Casimir bounds for Mn₁₂ as a Möbius ladder with 6 rungs

Sites 1, 3, 5, 7, 9, 11 are Mn³⁺ (s = 2); sites 2, 4, 6, 8, 10, 12 are Mn²⁺ (s = 5/2). H = Σ J Sᵢ·Sⱼ over 18 bonds (model values, cm⁻¹):
J = 10 on 1–7, 3–9, 5–11
J = 4 on 1–2, 1–12, 2–3, 2–8, 3–4, 4–5, 4–10, 5–6, 6–7, 6–12, 7–8, 8–9, 9–10, 10–11, 11–12
Bound E₀, the lowest of its 7.3×10⁸ energies, by splitting H into solvable pieces.

Bounds, including those in the coupled state's steps, are rounded outwards (lower ones down, upper ones up). Gaps, the slack and its shares come from the printed numbers.

If H is a sum of pieces, E₀ is at least the sum of their lowest eigenvalues. S(A) sums the spins on the sites A, so S(A)² = Σ s(s+1) + 2Σ Sᵢ·Sⱼ. Two such spins of sizes a and b, coupled to c (written a ⊗ b → c), have S(A)·S(B) = [c(c+1) − a(a+1) − b(b+1)]/2. Images are under the 12 symmetries generated by (2 12)(3 11)(4 10)(5 9)(6 8) and (1 3)(4 12)(5 11)(6 10)(7 9).

Minimizing each bond, E₀ ≥ −12×4×2×(5/2 + 1) − 3×10×2×(2 + 1) − 3×4×(5/2)×(5/2 + 1) = −621. That would need S₁·S(2,7,12) = −2×7 − 6 = −20, below its minimum −16.

A star is a site with some of its neighbours. A linear program shares the couplings among stars:
  2 S₁·S(2,7,12) ≥ −2×2×(7 + 1) = −32 [6 images]
  2 S₂·S(1,3,8) ≥ −2×(5/2)×(13/2 + 1) = −37.5 [6 images]
  6 S₁·S₇ ≥ −6×2×(2 + 1) = −36; likewise S₃·S₉ and S₅·S₁₁
Pairs in several pieces get their full J: 2×2 = 4 on 1–2, 2–8; 6 + 2×2 = 10 on 1–7 (and pairs equivalent by symmetry). So E₀ ≥ −6×32 − 6×37.5 − 3×36 = −525. Bicliques such as S(1,6)·S(7,12) gain nothing.

S(A)², S(B)² and S(A)·S(B) commute, so mixed pieces are solvable too, bonded or not:
  −(100/149) S(2,8)·S(1,6,7,12) + (225/298) S(2,8)² + (15/149) S(1,6,7,12)² is least at 4 ⊗ 9 → 13: −(100/149)×36 + (225/298)×20 + (15/149)×90 = 0 [6 images]
  (700/149) S₁·S(2,7,12) + (100/149) S(2,7,12)² is least at 2 ⊗ 7 → 5: (700/149)×(−16) + (100/149)×56 = −5600/149 [6 images]
  −(34/149) S(1,7)·S(2,8) + (15/298) S(1,7)² + (43/298) S(2,8)² is least at 4 ⊗ 3 → 7: −(34/149)×12 + (15/298)×20 + (43/298)×12 = 0 [6 images]
  (100/149) S(2,6,10)² ≥ (100/149)×(1/2)×(3/2) = 75/149; likewise S(4,8,12)²
  −(96/149) S₁·S₆ ≥ −(96/149)×2×(5/2) = −480/149 [12 images]
Pairs in several pieces get their full J: 700/149 + 30/149 − 34/149 − 100/149 = 4 on 1–2; 200/149 + 30/149 − 34/149 − 96/149 − 100/149 = 0 on 1–6; 2×700/149 + 2×30/149 + 2×15/149 = 10 on 1–7; 200/149 − 2×100/149 = 0 on 2–4, 2–6; 2×225/149 + 2×43/149 + 2×30/149 = 4 on 2–8 (and pairs equivalent by symmetry). Subtract the squares' s(s+1) terms, (3588/149)×(35/4) + (870/149)×6 = 36615/149. So E₀ ≥ −6×5600/149 + 2×75/149 − 12×480/149 − 36615/149 = −75825/149.

Any state's mean energy bounds E₀ from above. A collinear state with 2, 4, 6, 7, 9, 11 down frustrates 1–12, 6–7 and gives −3×40 − 3×25 − 10×20 + 2×20 = −355. In a coupled state Sᵢ acts as gᵢS(A) (projection theorem), with g = 1 at first. Joining A to B adds the energy K times the product S(A)·S(B), where K = Σ J gᵢgⱼ over the bonds between them:
  Align S(1,8) to 9/2: g = 4/9 for s = 2 and 5/9 for s = 5/2.
  Align S(2,9) to 9/2: g = 4/9 for s = 2 and 5/9 for s = 5/2.
  Align S(3,10) to 9/2: g = 4/9 for s = 2 and 5/9 for s = 5/2.
  Align S(4,11) to 9/2: g = 4/9 for s = 2 and 5/9 for s = 5/2.
  Align S(7,12) to 9/2: g = 4/9 for s = 2 and 5/9 for s = 5/2.
  S(4,11) with S₅, 9/2 ⊗ 2 → 5/2: product (8.75 − 24.75 − 6)/2 = −11, K = 4×(5/9) + 10×(4/9) = 20/3, energy −220/3; g scales by (24.75 − 11)/8.75 = 11/7 and −4/7.
  S(3,10) with S(4,5,11), 9/2 ⊗ 5/2 → 2: product (6 − 24.75 − 8.75)/2 = −13.75, K = 4×(4/9)×(55/63) + 4×(5/9)×(55/63) + 4×(5/9)×(44/63) = 2860/567, energy < −69.356; g scales by (24.75 − 13.75)/6 = 11/6 and −5/6.
  S(2,9) with S(3,4,5,10,11), 9/2 ⊗ 2 → 5/2: product (8.75 − 24.75 − 6)/2 = −11, K = 4×(5/9)×(22/27) + 10×(4/9)×(22/27) + 4×(4/9)×(55/54) = 1760/243, energy < −79.670; g scales by (24.75 − 11)/8.75 = 11/7 and −4/7.
  S(1,8) with S(2,3,4,5,9,10,11), 9/2 ⊗ 5/2 → 2: product (6 − 24.75 − 8.75)/2 = −13.75, K = 4×(4/9)×(55/63) + 4×(5/9)×(55/63) + 4×(5/9)×(44/63) = 2860/567, energy < −69.356; g scales by (24.75 − 13.75)/6 = 11/6 and −5/6.
  S(1…5,8,9,10,11) with S₆, 2 ⊗ 5/2 → 9/2: product (24.75 − 6 − 8.75)/2 = 5, K = 4×(100/441) = 400/441, energy 2000/441; g scales by (6 + 5)/24.75 = 4/9 and 5/9.
  S(1…6,8,9,10,11) with S(7,12), 9/2 ⊗ 9/2 → 0: product (0 − 24.75 − 24.75)/2 = −24.75, K = 10×(88/243)×(4/9) + 4×(88/243)×(5/9) + 4×(4/9)×(5/9) + 4×(5/9)×(5/9) + 4×(4/9)×(110/243) + 4×(−4400/35721)×(5/9) > 5.16751, energy < −127.895.
So E₀ ≤ −220/3 − 2×69.356 − 79.670 + 2000/441 − 127.895 < −415.07, with S = 0.

method | certified E₀ | relative gap to −464.52
18 bonds | ≥ −621.00 | 34%
+ 48 stars | ≥ −525.00 | 13%
+ 6 bicliques | ≥ −525.00 | 13%
32 pieces as above | ≥ −508.90 | 9.6%
best mixed pieces found on pairs, ≤ 6 connected sites, stars or bicliques (0.2 s) | ≥ −508.81 | 9.5%
SDP, ⟨O†O⟩ ≥ 0 for O linear in the spins (9 moments, <0.1 s) | ≥ −586.20 | 26%
SDP, O quadratic (223 moments, 0.3 s) | ≥ −469.54 | 1.1%
collinear | ≤ −355.00 | 24%
coupled | ≤ −415.07 | 11%
matrix-product state (80 multiplets kept, S = 0, 2 s) | ≤ −464.52 | 0

Uncertified ⟨Sᵢ·Sⱼ⟩, averaged over images, in the matrix-product state (coupled state in brackets): −4.68 (−4.22) on 1–2, −4.98 (−4.29) on 1–7, −7.53 (−6.99) on 2–8. The last split's slack, −464.52 + 508.9 = 44.38, divides among its pieces by how far their means in that state (from unrounded correlations) exceed their minima:
piece | mean | minimum | share with images
−(100/149) S(2,8)·S(1,6,7,12) + (225/298) S(2,8)² + (15/149) S(1,6,7,12)² | 2.9 | 0 | 39%
(100/149) S(2,6,10)² | 5.5 | 75/149 | 23%
(700/149) S₁·S(2,7,12) + (100/149) S(2,7,12)² | −36.48 | −5600/149 | 15%
−(96/149) S₁·S₆ | −2.69 | −480/149 | 14%
−(34/149) S(1,7)·S(2,8) + (15/298) S(1,7)² + (43/298) S(2,8)² | 0.68 | 0 | 9%